The order of the low levels of LiH₆⁷⁺ (line, R = 1.5 bohr)

Two electrons move in the continuum around fixed nuclei: H(1), H(2), Li, H(3), H(4), H(5) and H(6) lie on a line in that order, with spacing R, where R = 1.5. In atomic units Ĥ = h₁ + h₂ + 1/r₁₂, with h = −∇²/2 − 1/r_H(1) − 1/r_H(2) − 3/r_Li − 1/r_H(3) − 1/r_H(4) − 1/r_H(5) − 1/r_H(6). Energies omit the nuclear repulsion, 4·1/1.5 + 2·3/1.5 + 3·1/3 + 2·3/3 + 3·1/4.5 + 3/4.5 + 2·1/6 + 3/6 + 2·1/7.5 + 1/9 ≈ 12.211. The point group is C∞v, of whose rotations about the z axis only multiples of 45° are used to sort the states. Levels are numbered 1¹Σ⁺, 2¹Σ⁺, … in each sector. How much of their order can be proved?

Bounds are rounded outwards (lower ones down, upper ones up). Gaps come from the printed numbers.

The states of h below −1.87 are counted by the eigenvalues above 1 of its Birman–Schwinger kernel. Expanding that in 2695 Sturmians, with a bound on the rest, shows that eigenvalue number 20 is at most 0.997, so there are only 19: 9×σ + 4×π + δ. Gaussian orbitals |i⟩ approximate those, and 6×σ + 2×π more allow for correlation. Bounds on their residuals prove h ≥ Σ eᵢ|i⟩⟨i| − 1.87(1 − P), where P projects on all 29. These are the main ones used below, with their radius about the centre of charge, their mean inverse distance from each kind of centre (which shows where they sit) and their e:

orbital | √⟨r²⟩ | ⟨1/r_H(1)⟩ | ⟨1/r_H(2)⟩ | ⟨1/r_Li⟩ | ⟨1/r_H(3)⟩ | ⟨1/r_H(4)⟩ | ⟨1/r_H(5)⟩ | ⟨1/r_H(6)⟩ | e
1σ | 1.30 | 0.33 | 0.67 | 3.00 | 0.67 | 0.33 | 0.22 | 0.17 | −6.912
2σ | 1.49 | 0.28 | 0.53 | 0.74 | 1.22 | 0.62 | 0.32 | 0.21 | −3.983
3σ | 2.58 | 0.54 | 1.15 | 0.76 | 0.50 | 0.40 | 0.24 | 0.17 | −3.640
4σ | 2.64 | 0.20 | 0.28 | 0.45 | 0.58 | 0.96 | 0.84 | 0.41 | −3.243
1π | 1.8 | 0.31 | 0.54 | 0.87 | 0.58 | 0.34 | 0.23 | 0.17 | −3.221
5σ | 3.2 | 0.18 | 0.27 | 0.44 | 0.48 | 0.62 | 0.79 | 0.60 | −2.723

Without repulsion a configuration has its bare energy, the sum of its e. A state with an electron outside P is only known to lie above −6.912 − 1.87 = −8.782, a ceiling on every bound from these orbitals. Bazley's projection restores part of the repulsion: by Cauchy–Schwarz, 1/r₁₂ is at least the operator that is (Q r₁₂ Q)⁻¹ on a set Q of configurations and 0 elsewhere, so that replacement lowers every level. Here Q holds all 841 products, and the true Ĥ in the same space gives upper bounds (73 s). Each gap is relative to the level's distance below the one-electron ion at −6.893.

level | leading configuration (uncertified) | its bare energy | lower | upper | gap
1¹Σ⁺ | (1σ)² 96% | −6.912 − 6.912 = −13.824 | −12.259 | −12.061 | 3.8%
1³Σ⁺ | 1σ 2σ 89% | −6.912 − 3.983 = −10.895 | −10.307 | −10.274 | 0.98%
2¹Σ⁺ | 1σ 2σ 83% | −6.912 − 3.983 = −10.895 | −10.268 | −10.223 | 1.4%
2³Σ⁺ | 1σ 3σ 85% | −6.912 − 3.640 = −10.552 | −9.979 | −9.943 | 1.2%
3¹Σ⁺ | 1σ 3σ 70% | −6.912 − 3.640 = −10.552 | −9.927 | −9.874 | 1.8%
3³Σ⁺ | 1σ 4σ 83% | −6.912 − 3.243 = −10.155 | −9.779 | −9.744 | 1.2%
4¹Σ⁺ | 1σ 4σ 64% | −6.912 − 3.243 = −10.155 | −9.736 | −9.679 | 2.0%
1³Π | 1σ 1π 94% | −6.912 − 3.221 = −10.133 | −9.435 | −9.394 | 1.6%
1¹Π | 1σ 1π 89% | −6.912 − 3.221 = −10.133 | −9.375 | −9.318 | 2.4%
4³Σ⁺ | 1σ 5σ 80% | −6.912 − 2.723 = −9.635 | −9.291 | −9.254 | 1.6%
5¹Σ⁺ | 1σ 5σ 66% | −6.912 − 2.723 = −9.635 | −9.262 | −9.208 | 2.3%

The same calculation puts every other level at −9.096 or above, so exactly 5·1 + 1·2 + 4·3 + 1·6 = 25 states lie lower, counting each level's spin and spatial degeneracy. The proved order is 1¹Σ⁺ < 1³Σ⁺ < 2¹Σ⁺ < 2³Σ⁺ < 3¹Σ⁺ < 3³Σ⁺ < 4¹Σ⁺ < 1³Π < 1¹Π < {4³Σ⁺, 5¹Σ⁺}, with overlapping enclosures in braces.

Separate Temple–Lehmann bounds with correlated Gaussians narrow 1¹Σ⁺ to [−12.0745719, −12.0745552], 1³Σ⁺ to [−10.27867, −10.27621] and 1³Π to [−9.40004, −9.39803].

Where one configuration makes up at least half of both a triplet and a singlet of the same symmetry, the best of these enclosures test Hund's rule. The means are those of the pure configuration in each spin:

configuration | levels | ⟨r₁₂⟩ | ⟨1/r₁₂⟩ | singlet − triplet | lower level
1σ 2σ | 1³Σ⁺, 2¹Σ⁺ | 1.80, 1.71 | 0.661, 0.762 | [0.00821, 0.05567] | triplet
1σ 3σ | 2³Σ⁺, 3¹Σ⁺ | 1.93, 1.89 | 0.613, 0.735 | [0.016, 0.105] | triplet
1σ 4σ | 3³Σ⁺, 4¹Σ⁺ | 3.33, 3.32 | 0.383, 0.438 | [0.008, 0.100] | triplet
1σ 1π | 1³Π, 1¹Π | 1.55, 1.44 | 0.767, 0.909 | [0.02303, 0.08204] | triplet
1σ 5σ | 4³Σ⁺, 5¹Σ⁺ | 3.71, 3.69 | 0.379, 0.428 | [−0.008, 0.083] | undecided